Completing the square for a quadratic-plus-quartic potential in three dimensions

(a) A particle in three dimensions has H = −∇² + V with V = r⁴/4 + r²/4 (ħ²/2m = 1). E₀ is its lowest energy. Bound E₀ from below by factorizing H, and from above by a trial state.
(b) As in (a), with V = 9r⁴ + r²/4.

Bounds are rounded outwards (lower ones down, upper ones up). Gaps, and the percentages by which bounds miss, come from the rounded numbers as printed.

(a) The ground state has no node, so work among radial states. Here ∇²ψ = ψ″ + 2ψ′/r, with weight r².

For real W(r), integrating ‖ψ′ + Wψ‖² by parts gives H = A†A + U, with A = d/dr + W and U = V + div W − W², where div W = W′ + 2W/r (it is enough to treat ψ that vanish near r = 0). As A†A ≥ 0, E₀ ≥ inf U, and a number lies under U if the difference can be written with no negative term.

With W = ar, U = r⁴/4 + (1/4 − a²)r² + 3a, and inf U is largest near a = 1.00. For W = r,
  div W = 3 and W² = r²
  U = r⁴/4 − 3r²/4 + 3
  U − 39/16 = r⁴/4 − 3r²/4 + 9/16 = (1/4)(r² − 3/2)² ≥ 0
so E₀ ≥ 39/16 = 2.4375.

With W = br² + ar, U = (1/4 − b²)r⁴ − 2abr³ + (1/4 − a²)r² + 4br + 3a, and inf U is largest near a = 0.870 and b = 0.157. For W = 7r²/50 + 22r/25,
  div W = 14r/25 + 66/25 and W² = 49r⁴/2500 + 154r³/625 + 484r²/625
  U = 144r⁴/625 − 154r³/625 − 1311r²/2500 + 14r/25 + 66/25
  U − 31/12 = r(r − 4/3)²(144r/625 + 46/125) + (71/1500)(r − 1)² + r/2250 + 7/750 ≥ 0
so E₀ ≥ 31/12 > 2.5833.

Upper bound. The mean energy of any trial state is at least E₀. The state ψ = e^(−ar²/2) has ⟨rⁿ⁺²⟩/⟨rⁿ⟩ = (n + 3)/(2a), and kinetic energy 3a/2. So ⟨H⟩ = 3a/2 + 15/(16a²) + 3/(8a), which has a minimum near a = 1.15, and a = 6/5 gives E₀ ≤ 9/5 + 125/192 + 5/16 = 2653/960 < 2.7636.

A more flexible state does better. Take ψ = (1 + 2r²/5)φ with φ = e^(−4r²/5), so that ψ′/φ = −16r³/25 − 4r/5. Averaging over the normalized φ², ⟨rⁿ⁺²⟩/⟨rⁿ⟩ = 5(n + 3)/16, so ⟨r²⟩ = 15/16, ⟨r⁴⟩ = 375/256, ⟨r⁶⟩ = 13125/4096 and ⟨r⁸⟩ = 590625/65536. Then
  norm = ⟨4r⁴/25 + 4r²/5 + 1⟩ = 15/64 + 3/4 + 1 = 127/64
  kinetic = ⟨256r⁶/625 + 128r⁴/125 + 16r²/25⟩ = 21/16 + 3/2 + 3/5 = 273/80
  potential = ⟨r⁸/25 + 6r⁶/25 + 9r⁴/20 + r²/4⟩ = 23625/65536 + 1575/2048 + 675/1024 + 15/64 = 132585/65536
and E₀ ≤ (273/80 + 132585/65536)/(127/64) < 2.7392.

So 2.5833 ≤ E₀ ≤ 2.7392, a gap of 5.7% of the zero-point energy. Numerically (uncertified) E₀ ≈ 2.73789. On the same scale the lower bounds 2.4375 and 2.5833 miss it by 11% and 5.6%, and the upper bounds 2.7636 and 2.7392 by 0.94% and 0.048%. In the numerical state, and for the last W, ⟨A†A⟩ makes up 6% of E₀ − 31/12 and ⟨U − 31/12⟩ the other 94%.

(b) With W = ar, U = 9r⁴ + (1/4 − a²)r² + 3a, and inf U is largest near a = 3.03. For W = 3r,
  div W = 9 and W² = 9r²
  U = 9r⁴ − 35r²/4 + 9
  U − 41/6 = 9r⁴ − 35r²/4 + 13/6 = 9(r² − 35/72)² + 23/576 ≥ 0
so E₀ ≥ 41/6 > 6.833.

With W = br² + ar, U = (9 − b²)r⁴ − 2abr³ + (1/4 − a²)r² + 4br + 3a, and inf U is largest near a = 2.51 and b = 1.05. For W = r² + 5r/2,
  div W = 4r + 15/2 and W² = r⁴ + 5r³ + 25r²/4
  U = 8r⁴ − 5r³ − 6r² + 4r + 15/2
  U − 15/2 = 8r⁴ − 5r³ − 6r² + 4r = r(r − 3/4)²(8r + 7) + r/16 ≥ 0
so E₀ ≥ 15/2 = 7.5.

Upper bound. The state ψ = e^(−ar²/2) has ⟨rⁿ⁺²⟩/⟨rⁿ⟩ = (n + 3)/(2a), and kinetic energy 3a/2. So ⟨H⟩ = 3a/2 + 135/(4a²) + 3/(8a), which has a minimum near a = 3.58, and a = 7/2 gives E₀ ≤ 21/4 + 135/49 + 3/28 = 795/98 < 8.113.

A more flexible state does better. Take ψ = (1 + 4r²/3)φ with φ = e^(−5r²/2), so that ψ′/φ = −20r³/3 − 7r/3. Averaging over the normalized φ², ⟨rⁿ⁺²⟩/⟨rⁿ⟩ = (n + 3)/10, so ⟨r²⟩ = 3/10, ⟨r⁴⟩ = 3/20, ⟨r⁶⟩ = 21/200 and ⟨r⁸⟩ = 189/2000. Then
  norm = ⟨16r⁴/9 + 8r²/3 + 1⟩ = 4/15 + 4/5 + 1 = 31/15
  kinetic = ⟨400r⁶/9 + 280r⁴/9 + 49r²/9⟩ = 14/3 + 14/3 + 49/30 = 329/30
  potential = ⟨16r⁸ + 220r⁶/9 + 29r⁴/3 + r²/4⟩ = 189/125 + 77/30 + 29/20 + 3/40 = 16811/3000
and E₀ ≤ (329/30 + 16811/3000)/(31/15) = 49711/6200 < 8.018.

So 7.500 ≤ E₀ ≤ 8.018, a gap of 6.5% of the zero-point energy. Numerically (uncertified) E₀ ≈ 8.0116. On the same scale the lower bounds 6.833 and 7.500 miss it by 15% and 6.4%, and the upper bounds 8.113 and 8.018 by 1.3% and 0.080%. In the numerical state, and for the last W, ⟨A†A⟩ makes up 6% of E₀ − 15/2 and ⟨U − 15/2⟩ the other 94%.